A particle in a polyomino of 13 squares

· · · A B
· C D E ·
· F G H ·
I J K · ·
L M · · ·

A to M are unit squares. Bound the lowest eigenvalue λ of the continuum −∇² in the lettered region, with ψ = 0 on its walls. How much does λ rise when one square is removed?

Bounds, including those on each rise, are rounded outwards (lower ones down, upper ones up). Gaps and rises come from the printed bounds.

Enlarging the region lowers λ, so the enclosing 5×5 box gives λ ≥ π²(1/25 + 1/25) ≥ 0.7895. Rounding it into a disc of the same area 13 also lowers it (Faber–Krahn), so λ ≥ 2.4048²π/13 ≥ 1.397. Along a wall-to-wall chord of length ℓ, the kinetic energy is at least π²/ℓ² per unit probability. Summed over the axis-parallel chords through a point, 1/ℓ² is 1/16 + 1/9 = 25/144 in C, F and J; 1/9 + 1/9 = 2/9 in D, E, G, H and K; 1/16 + 1/4 = 5/16 in M; 1/9 + 1/4 = 13/36 in A and I; 1/4 + 1/4 = 1/2 in L; 1/4 + 1 = 5/4 in B. So λ ≥ 25π²/144 ≥ 1.713.

The inscribed 3×2 rectangle CDEFGH gives λ ≤ 13π²/36 ≤ 3.565. A better trial state mixes the normalized ground states of three rectangles, each extended by zero: u₁ on CDEFGH (3×2, level 3.565), u₂ on CDFGJK (2×3, level 3.565) and u₃ on IJLM (2×2, level 4.935). Where they overlap, (∫uᵢuⱼ, ∫∇uᵢ·∇uⱼ) is (0.656, 1.44) for u₁u₂; (0.0593, −0.353) for u₂u₃. These are rounded to the safe side, and ψ = 9u₁ + 10u₂ + 3u₃ has ∫ψ² ≥ 311.638 and ∫|∇ψ|² ≤ 927.7, so λ ≤ 2.977.

Hersch's method gives each shared edge its own number p, and adds p∫ψ² over that edge to the energy on one side and −p∫ψ² on the other, which changes nothing in total. Each square then separates into intervals with these Robin coefficients at their ends (∞ at walls), and λ is at least the lowest square's level. The table gives each interval's two coefficients and its ground state, with rounded constants and coordinates measured within the square, and adds up the exact levels, each rounded down.

square | x ends: ground state | y ends: ground state | level ≥
A | (∞, 2.77): sin(2.42x) | (−1.97, ∞): sinh(1.88(1−y)) | 5.870 − 3.536 = 2.334
B | (−2.77, ∞): sinh(2.75(1−x)) | (∞, ∞): sin(πy) | −7.548 + 9.869 = 2.321
C | (∞, −0.53): sin(1.13x) | (−0.63, ∞): sin(1.02(1−y)) | 1.284 + 1.031 = 2.315
D | (0.53, 0.35): cos(0.902x − 0.53) | (−0.44, ∞): sin(1.23(1−y)) | 0.813 + 1.503 = 2.316
E | (−0.35, ∞): sin(1.31(1−x)) | (−0.34, 1.97): sin(0.783(1−y) + 0.38) | 1.715 + 0.612 = 2.327
F | (∞, −0.27): sin(1.38x) | (−0.08, 0.63): cos(0.648y + 0.12) | 1.896 + 0.420 = 2.316
G | (0.27, 1.25): cos(1.09x − 0.24) | (0.83, 0.44): cos(1.06y − 0.66) | 1.196 + 1.120 = 2.316
H | (−1.25, ∞): sinh(0.888(1−x)) | (∞, 0.34): sin(1.76y) | −0.789 + 3.102 = 2.313
I | (∞, −1.38): sinh(1.11x) | (0.61, ∞): sin(1.88(1−y)) | −1.231 + 3.549 = 2.318
J | (1.38, 0.3): cos(1.14x − 0.88) | (1.35, 0.08): cos(1.01y − 0.93) | 1.296 + 1.016 = 2.312
K | (−0.3, ∞): sin(1.35(1−x)) | (∞, −0.83): sin(0.702y) | 1.829 + 0.492 = 2.321
L | (∞, −0.55): sin(1.11x) | (∞, −0.61): sin(1.04y) | 1.234 + 1.082 = 2.316
M | (0.55, ∞): sin(1.86(1−x)) | (∞, −1.35): sinh(1.06y) | 3.454 − 1.127 = 2.327

Hence λ ≥ 2.312, set by J. Subdividing tightens this. Each row below uses the optimal p on its grid for the lower bound, and Rayleigh–Ritz with piecewise biquadratic functions for the upper one. Graded parts grow as 1:3:5:… from both ends.

parts per side | numbers p | functions | lower | upper | gap/upper | time
1 | 16 | 33 | 2.317 | 2.619 | 12% | 7 ms
2 equal | 84 | 169 | 2.455 | 2.594 | 5.4% | 20 ms
4 equal | 376 | 753 | 2.522 | 2.584 | 2.4% | 40 ms
8 equal | 1584 | 3169 | 2.553 | 2.580 | 1.0% | 0.2 s
8 graded | 1584 | 3169 | 2.562 | 2.578 | 0.62% | 0.2 s
16 graded | 6496 | 12993 | 2.5728 | 2.5770 | 0.16% | 0.8 s

The certificate's 2.312 closes 69% of the gap between the chords' 1.713 and the upper bound 2.5770.

Removing a square can only raise λ. The same method encloses the new level, here for seven of the squares, favouring the well-occupied ones, beside the (uncertified) probability that each held before. Rises are measured from [2.5728, 2.5770].

removed | probability | lower | upper | rise
C | 5.6% | 3.300 | 3.318 | 28% to 29%
D | 15% | 3.551 | 3.567 | 37% to 39%
E, which cuts off AB | 4.5% | 2.983 | 2.994 | 15% to 17%
F | 17% | 4.265 | 4.278 | 65% to 67%
G | 33% | 4.319 | 4.332 | 67% to 69%
J, which cuts off ILM | 10% | 3.202 | 3.209 | 24% to 25%
M | 1.0% | 2.659 | 2.665 | 3.1% to 3.6%